One hole at infinite repulsion on a graph of eight sites and eleven bonds

Seven electrons, at most one to a site, move with the hopping T for each spin, whose one-particle matrix is also called T. For this Hamiltonian H, enclose the lowest eigenvalue E₀, and compare it with the fully polarized states, for
  (a) T = (c₁†c₂ + c₁†c₃ + c₂†c₄ + c₃†c₅ + c₃†c₆ + c₄†c₅ + c₄†c₆ + c₅†c₆ + c₅†c₇ + c₆†c₈ + 3c₇†c₈ + h.c.)
  (b) T = (c₁†c₂ + 3c₁†c₃ + 3c₂†c₄ + 2c₃†c₅ + 2c₃†c₆ + 2c₄†c₅ + 2c₄†c₆ + 2c₅†c₆ + 2c₅†c₇ + 2c₆†c₈ + 2c₇†c₈ + h.c.)
  (c) T = (c₁†c₂ + 2c₁†c₃ + 2c₂†c₄ + c₃†c₅ + c₃†c₆ + c₄†c₅ + c₄†c₆ + 3c₅†c₆ + c₅†c₇ + c₆†c₈ + 2c₇†c₈ + h.c.)
  (d) T = (2c₁†c₂ + 3c₁†c₃ + 3c₂†c₄ + c₃†c₅ + c₃†c₆ + c₄†c₅ + c₄†c₆ + 3c₅†c₆ + 3c₅†c₇ + 3c₆†c₈ + 2c₇†c₈ + h.c.)

Bounds are rounded outwards (lower ones down, upper ones up). Percentages come from the rounded numbers as printed.

(a) Split a state by the hole's site. Each hop maps one part unitarily onto another, so by Cauchy–Schwarz the energy is at least that of one particle whose amplitudes are the parts' norms, with every hopping negative (Nagaoka). For a positive vector, the least ratio of image to vector bounds that matrix from below. The negative hoppings map (3, 3, 8, 8, 13, 13, 19, 19) to (−11, −11, −29, −29, −48, −48, −70, −70), so E₀ ≥ −48/13 ≥ −3.6924.

Among polarized electrons the hole moves with −T. Here −T already has only negative hoppings, so a polarized state is a ground state. The amplitudes (1, 1, 3, 3, 5, 5, 7, 7) go to (−4, −4, −11, −11, −18, −18, −26, −26), and ⟨H⟩ = −618/168 = −103/28 ≤ −3.6785.

Hence −3.6924 ≤ E₀ ≤ −3.6785, a gap of 0.38% of the trial energy's depth below the spectrum's mean (at 0). Numerically (uncertified) E₀ ≈ −3.6801, so the lower bound has 88% of the slack.

(b) The negative hoppings map (10, 10, 18, 18, 21, 21, 10, 10) to (−64, −64, −114, −114, −134, −134, −62, −62), so E₀ ≥ −32/5 = −6.4.

Here −T already has only negative hoppings, so a polarized state is a ground state. The amplitudes (4, 4, 7, 7, 8, 8, 4, 4) go to (−25, −25, −44, −44, −52, −52, −24, −24), and ⟨H⟩ = −1840/290 = −184/29 ≤ −6.3448.

Hence −6.4 ≤ E₀ ≤ −6.3448, a gap of 0.87% of the trial energy's depth below the spectrum's mean (at 0). Numerically E₀ ≈ −6.3488, so the lower bound has 93% of the slack.

(c) The negative hoppings map (4, 4, 7, 7, 12, 12, 5, 5) to (−18, −18, −32, −32, −55, −55, −22, −22), so E₀ ≥ −55/12 ≥ −4.5834.

Here −T already has only negative hoppings, so a polarized state is a ground state. The amplitudes (2, 2, 4, 4, 7, 7, 3, 3) go to (−10, −10, −18, −18, −32, −32, −13, −13), and ⟨H⟩ = −710/156 = −355/78 ≤ −4.5512.

Hence −4.5834 ≤ E₀ ≤ −4.5512, a gap of 0.71% of the trial energy's depth below the spectrum's mean (at 0). Numerically E₀ ≈ −4.5566, so the lower bound has 83% of the slack.

(d) The negative hoppings map (8, 8, 11, 11, 22, 22, 16, 16) to (−49, −49, −68, −68, −136, −136, −98, −98), so E₀ ≥ −68/11 ≥ −6.1819.

Here −T already has only negative hoppings, so a polarized state is a ground state. The amplitudes (3, 3, 4, 4, 8, 8, 6, 6) go to (−18, −18, −25, −25, −50, −50, −36, −36), and ⟨H⟩ = −1540/250 = −6.16.

Hence −6.1819 ≤ E₀ ≤ −6.16, a gap of 0.36% of the trial energy's depth below the spectrum's mean (at 0). Numerically E₀ ≈ −6.1623, so the lower bound has 89% of the slack.